A strict-correlation bound on the ground state of four electrons hopping on 9 sites of a face-centred cubic lattice

A finite lattice model has four spin-polarized electrons, at most one per site. With coordinates in units of 1/√2, the sites are A (2,0,0), B (3,1,0), C (0,2,0), D (0,1,1), E (2,1,1), F (1,2,1), G (2,0,2), H (2,2,2), J (2,1,3). The softened Coulomb pair energy 120/(r + 2) is rounded to w = 40, 35, 32, 30, 28, 27, 26 at squared distances r² = 1, 2, 3, 4, 5, 6, 7. A trap 8r² around E gives the rounded site energies v = A 8, B 8, C 24, D 16, E 0, F 8, G 8, H 8, J 16. With n_i counting the particles on site i, the Hamiltonian is Ĥ = T + Σ v_i n_i + W, where W is the total repulsion and T hops with amplitude −t = −2 along the bonds AB, AE, BE, CD, CF, DF, EF, EG, EH, FH, GJ, HJ. E₀ is its lowest eigenvalue.

Bounds are rounded outwards (lower ones down, upper ones up). Gaps come from the printed numbers.

The pair energies are
   B  C  D  E  F  G  H  J
A 40 30 32 40 32 35 30 28
B    28 28 40 32 32 32 28
C       40 32 40 27 30 26
D          35 40 32 32 30
E             40 40 40 35
F                32 40 32
G                   35 40
H                      40

Upper bounds. Without hopping, the best configuration (list of occupied sites) is BDGH, with repulsion 28 + 32 + 32 + 32 + 32 + 35 = 191 and site energy 40, so E₀ ≤ 231. A trial vector from diagonalizing 126 states gives E₀ ≤ 224.56, with ⟨n⟩ = A 0.18, B 0.79, C 0.36, D 0.48, E 0.10, F 0.22, G 0.92, H 0.84, J 0.11. Gaps are relative to the 6.44 that hopping gains.

Lower bounds. For any potential u, Ĥ = (T + Σ (v_i + u_i) n_i) + (W − Σ u_i n_i). The first part describes free fermions, and is at least the sum of its lowest filled levels, which are rounded down here. The second is classical, and is at least its minimum over the 126 configurations.
1. Take u = 0. The filled levels sum to −2.37 + 5.69 + 7.08 + 8.45 = 18.85. The classical minimum is 180, at ABCJ (tied with BCDJ). So E₀ ≥ 198.85 (gap 399%).
2. Take u = −v, which leaves bare hopping. The filled levels sum to −6.07 − 3.62 − 2.51 − 0.41 = −12.61. The classical minimum is 191 + 40 = 231, at BDGH. So E₀ ≥ 218.39 (gap 96%).
3. Take the mean field of the trial occupations, Σ_{j≠i} w_ij ⟨n_j⟩, rounded and shifted: u = (28, 0, 11, 13, 49, 34, 1, 5, 31). The filled levels sum to 7.73 + 8.79 + 12.63 + 27.94 = 57.09. The classical minimum is 207 − 142 = 65, at AEFJ. So E₀ ≥ 122.09 (gap 1591%).
4. Maximize over u, which is Kohn–Sham theory with the strictly correlated functional, and round: u = (12.6, 9.6, 0, 7, 24.6, 16, 13.5, 13.4, 6.3). The filled levels sum to 15.43 + 17.84 + 19.71 + 21.44 = 74.42. The classical minimum is 192 − 44.5 = 147.5, at ABFJ (tied with ACEJ, ACGH, AEFJ, BCGH and BDGH). So E₀ ≥ 221.92 (gap 41%).

Before u is rounded, mixtures of the free ground states and of the classical minima share one density, A 0.36, B 0.78, C 0.28, D 0.40, E 0.19, F 0.33, G 0.67, H 0.67, J 0.33 (uncertified; rounding makes them total 4.01). The gap of 2.64 has two sources: the trial vector lies 0.88 above step 4's sum of levels and 1.76 above its classical minimum. Eight of the vector's likeliest configurations are
configuration | repulsion W | Σu | W − Σu above its minimum | probability
BDGH | 28 + 32 + 32 + 32 + 32 + 35 = 191 | 43.5 | 0 | 0.299
BCGH | 28 + 32 + 32 + 27 + 30 + 35 = 184 | 36.5 | 0 | 0.215
BFGH | 32 + 32 + 32 + 32 + 40 + 35 = 203 | 52.5 | 3 | 0.090
ACGH | 30 + 35 + 30 + 27 + 30 + 35 = 187 | 39.5 | 0 | 0.056
ADGH | 32 + 35 + 30 + 32 + 32 + 35 = 196 | 46.5 | 2 | 0.054
AFGH | 32 + 35 + 30 + 32 + 40 + 35 = 204 | 55.5 | 1 | 0.031
BDFG | 28 + 32 + 32 + 40 + 32 + 32 = 196 | 46.1 | 2.4 | 0.030
BDEG | 28 + 40 + 32 + 35 + 32 + 40 = 207 | 54.7 | 4.8 | 0.020

Changing the hopping, with u optimized anew and each gap relative to that hopping's gain:
t | E₀ ≥, with u = 0 | E₀ ≥, best u | E₀ ≤ | gap
1 | 201.7 | 227.21 | 228.96 | 86%
2 | 198.8 | 221.92 | 224.56 | 41%
8 | 168.4 | 186.55 | 189.73 | 7.7%
20 | 94.8 | 111.86 | 115.20 | 2.9%
80 | −281.9 | −265.30 | −261.88 | 0.69%